Proving Temple's hypothesis for ¹A₁, ³B₂ and ¹B₂ in He₄⁶⁺ (pair of crossed bonds 3R/2 apart, R = 1.25 bohr)

Two electrons move in the continuum around fixed nuclei: the bonds He(1)–He(2) and He(3)–He(4) have length R and are perpendicular to each other and to the line between their midpoints, which are 3R/2 apart, where R = 1.25. In atomic units Ĥ = h₁ + h₂ + 1/r₁₂, with h = −∇²/2 − 2/r_He(1) − 2/r_He(2) − 2/r_He(3) − 2/r_He(4). Energies omit the nuclear repulsion, 2·4/1.25 + 4·4/2.0729 ≈ 14.119. The point group is D2d, with He(1) at (0.44, −0.44, −0.94), He(2) at (−0.44, 0.44, −0.94), He(3) at (0.44, 0.44, 0.94) and He(4) at (−0.44, −0.44, 0.94). In each of the sectors ¹A₁ (totally symmetric), ³B₂ (transforming like z) and ¹B₂, the levels are E₀ ≤ E₁ ≤ …, with each multiplet counted once. How much repulsion must a bound on E₁ keep for Temple's inequality to bound E₀?

Bounds are rounded outwards (lower ones and ρ down, upper ones up). Gaps and widths come from the printed numbers, and the gaps are rounded up.

For a normalized ψ of K symmetrized correlated Gaussians, λ = ⟨Ĥ⟩ is an upper bound and r = (Ĥ − λ)ψ is the residual. If λ < ρ ≤ E₁, then (Ĥ − E₀)(Ĥ − ρ) ≥ 0, which gives Temple's E₀ ≥ λ − ‖r‖²/(ρ − λ). Even with half its kinetic energy, h is certified to stay above −8.9. So with T the electrons' kinetic energy and any s > 0, Ĥ + c ≥ (T + s)/2 for c = 17.8 + s/2. Dividing the product by Ĥ + c discounts the residual's short wavelengths, and gives the weighted bound E₀ ≥ λ − μ(ρ + c)/(ρ − λ) for a certified μ ≥ 2⟨r|(T + s)⁻¹|r⟩. Both norms are rounded up far enough to cover the rounding of λ.

The states of h below −2.52 are counted by the eigenvalues above 1 of its Birman–Schwinger kernel. Expanding that in 1540 Sturmians, with a bound on the rest, shows that eigenvalue number 12 is at most 0.951, so there are only 11: 3×a₁ + 3×b₂ + 2×e + b₁. Gaussian orbitals |i⟩ approximate those, and 3×a₁ + 2×e + 2×b₂ + b₁ more allow for correlation. Bounds on their residuals prove h ≥ Σ eᵢ|i⟩⟨i| − 2.52(1 − P), where P projects on all 21. These are the main ones used below, with their radius about the centre of charge and their e:

orbital | √⟨r²⟩ | e
1a₁ | 1.13 | −6.219
1b₂ | 1.27 | −5.716
1e | 1.35 | −4.699
2a₁ | 1.52 | −3.535
2b₂ | 2.0 | −2.754
3b₂ | 2.3 | −2.643

Without repulsion a configuration has its bare energy, the sum of its e. A state with an electron outside P is only known to lie above −6.219 − 2.52 = −8.739, a ceiling on every bound from these orbitals. Bazley's projection restores part of the repulsion: by Cauchy–Schwarz, 1/r₁₂ is at least the operator that is (Q r₁₂ Q)⁻¹ on a set Q of configurations and 0 elsewhere, so that replacement lowers every level. A bound is set either by an eigenvalue of the matrix inside Q or by something left outside. Q starts from the lowest two configurations. Each later step adds the lowest one outside if that holds the bound down, and otherwise the one that gains most at that step. The first few give a certificate: with their bare energies D on a diagonal and a rounded matrix M ≥ Q r₁₂ Q, completing squares in D + M⁻¹ − x leaves as many negative ones as there are eigenvalues below x. That is done with the exact M⁻¹ and shown rounded, without terms under 0.0005, and rounding M and x can leave it a little below the table's row for the same configurations. The conclusions use each table's last row, and not these short certificates. Each table also shows how far below λ the two bounds on E₀ fall with that ρ, rounded up.

¹A₁ has 6·7/2 (a₁⊗a₁) + 5·6/2 (b₂⊗b₂) + 4·5/2 (e⊗e) + 2·3/2 (b₁⊗b₁) = 49 configurations. With K = 128 (82 s), λ = −11.6597366, ‖r‖² = 0.134, s = 2, c = 18.8 and μ = 1.08×10⁻⁵.

added to Q | its bare energy | ρ set by | ρ | ρ − λ | Temple gap | weighted gap
nothing |  | (1b₂)² | −11.432 | 0.2277366 | 0.589 | 0.0003495
(1a₁)² | −6.219 − 6.219 = −12.438 | (1b₂)² | −11.432 | 0.2277366 | 0.589 | 0.0003495
(1b₂)² | −5.716 − 5.716 = −11.432 | Q's matrix | −10.717 | 0.9427366 | 0.143 | 0.0000926
(1e)² | −4.699 − 4.699 = −9.398 | Q's matrix | −10.699 | 0.9607366 | 0.140 | 0.0000911
1a₁ 2a₁ | −6.219 − 3.535 = −9.754 | Q's matrix | −10.686 | 0.9737366 | 0.138 | 0.0000900
1b₂ 3b₂ | −5.716 − 2.643 = −8.359 | Q's matrix | −10.675 | 0.9847366 | 0.137 | 0.0000892
(2a₁)² | −3.535 − 3.535 = −7.070 | Q's matrix | −10.668 | 0.9917366 | 0.136 | 0.0000886
all 49 |  | Q's matrix | −10.618 | 1.0417366 | 0.129 | 0.0000849

Dropping the repulsion already gives ρ > λ. For the first three, with x = −10.7:

rows of M | rows of M⁻¹, to four decimals | diagonal of D + M⁻¹ − x
1.464  −0.446  −0.224 | 0.7755  0.2281  0.1498 | −0.9625
−0.446  1.623  −0.163 | 0.2281  0.6905  0.1162 | −0.0415
−0.224  −0.163  1.408 | 0.1498  0.1162  0.7475 | 2.0495

The quadratic form is about 2.050(v₃ + 0.073v₁ + 0.057v₂)² − 0.973(v₁ − 0.226v₂)² + 0.0015v₂². Outside Q nothing is below 1a₁ 2a₁ at −9.754, so E₁ ≥ −10.7, against the table's −10.699.

³B₂ has 6·5 (a₁⊗b₂) + 4·3/2 (e⊗e) = 36 configurations. With K = 128 (82 s), λ = −11.3945710, ‖r‖² = 0.0814, s = 5, c = 20.3 and μ = 2.96×10⁻⁶.

added to Q | its bare energy | ρ set by | ρ | ρ − λ | Temple gap | weighted gap
nothing |  | 1b₂ 2a₁ | −9.251 | 2.1435710 | 0.0380 | 0.0000153
1a₁ 1b₂ | −6.219 − 5.716 = −11.935 | 1b₂ 2a₁ | −9.251 | 2.1435710 | 0.0380 | 0.0000153
1b₂ 2a₁ | −5.716 − 3.535 = −9.251 | 1a₁ 2b₂ | −8.973 | 2.4215710 | 0.0337 | 0.0000139
1a₁ 2b₂ | −6.219 − 2.754 = −8.973 | 1a₁ 3b₂ | −8.862 | 2.5325710 | 0.0322 | 0.0000134
1a₁ 3b₂ | −6.219 − 2.643 = −8.862 | ceiling | −8.739 | 2.6555710 | 0.0307 | 0.0000129

Dropping the repulsion already gives ρ > λ. For the first three, with x = −8.724:

rows of M | rows of M⁻¹, to four decimals | diagonal of D + M⁻¹ − x
1.998  −0.405  0.117 | 0.5230  0.1054  −0.0187 | −2.6880
−0.405  1.975  −0.194 | 0.1054  0.5320  0.0418 | 0.0050
0.117  −0.194  2.175 | −0.0187  0.0418  0.4645 | 0.2155

The quadratic form is about −2.688(v₁ − 0.039v₂ + 0.007v₃)² + 0.216(v₃ + 0.190v₂)² + 0.0014v₂². Outside Q nothing is below 1a₁ 3b₂ at −8.862, so E₁ ≥ −8.862.

¹B₂ has 6·5 (a₁⊗b₂) + 4·5/2 (e⊗e) = 40 configurations. With K = 128 (78 s), λ = −10.8465956, ‖r‖² = 0.163, s = 5, c = 20.3 and μ = 1.07×10⁻⁵.

added to Q | its bare energy | ρ set by | ρ | ρ − λ | Temple gap | weighted gap
nothing |  | (1e)² | −9.398 | 1.4485956 | 0.113 | 0.0000806
1a₁ 1b₂ | −6.219 − 5.716 = −11.935 | (1e)² | −9.398 | 1.4485956 | 0.113 | 0.0000806
(1e)² | −4.699 − 4.699 = −9.398 | 1b₂ 2a₁ | −9.251 | 1.5955956 | 0.103 | 0.0000741
1b₂ 2a₁ | −5.716 − 3.535 = −9.251 | 1a₁ 2b₂ | −8.973 | 1.8735956 | 0.0870 | 0.0000647
1a₁ 2b₂ | −6.219 − 2.754 = −8.973 | 1a₁ 3b₂ | −8.862 | 1.9845956 | 0.0822 | 0.0000617
1a₁ 3b₂ | −6.219 − 2.643 = −8.862 | ceiling | −8.739 | 2.1075956 | 0.0774 | 0.0000587

Dropping the repulsion already gives ρ > λ. For the first three, with x = −8.668:

rows of M | rows of M⁻¹, to four decimals | diagonal of D + M⁻¹ − x
1.107  −0.261  −0.133 | 0.9551  0.1780  0.0813 | −2.3119
−0.261  1.412  −0.025 | 0.1780  0.7416  0.0261 | 0.0116
−0.133  −0.025  1.618 | 0.0813  0.0261  0.6251 | 0.0421

The quadratic form is about −2.312(v₁ − 0.077v₂ − 0.035v₃)² + 0.0450(v₃ + 0.719v₂)² + 0.0020v₂². Outside Q nothing is below 1a₁ 2b₂ at −8.973, so E₁ ≥ −8.973.

Below, E₀ is enclosed by λ and the smallest gap. Separate Ritz calculations bound E₁ from above. The width of E₀'s enclosure is given relative to the ionization energy (the ion's ground energy, from a separate trial function, less this level's upper bound: −6.218 + 11.659 = 5.441 for ¹A₁, −6.218 + 11.394 = 5.176 for ³B₂, −6.218 + 10.846 = 4.628 for ¹B₂).

sector | leading configurations of E₀ → E₁ (uncertified) | E₀ | width | E₁ | E₁ − E₀
¹A₁ | (1a₁)² (92%) → (1b₂)² (90%) | [−11.6598215, −11.6597366] | 0.0016% | [−10.618, −10.560] | [1.041, 1.100]
³B₂ | 1a₁ 1b₂ (over 99%) → not identified | [−11.3945839, −11.3945710] | 0.00025% | [−8.739, −8.646] | [2.655, 2.749]
¹B₂ | 1a₁ 1b₂ (97%) → not identified | [−10.8466543, −10.8465956] | 0.0013% | [−8.739, −8.623] | [2.107, 2.224]

The second Ritz value of ψ's Gaussians, −10.558 in ¹A₁, −8.575 in ³B₂ and −8.573 in ¹B₂, is above E₁ and would be a false ρ. The lowest triplet is ³B₂, as the same methods give ³E ≥ −10.334, ³A₁ ≥ −9.143, ³A₂ ≥ −8.916 and at least −8.739 in every other sector.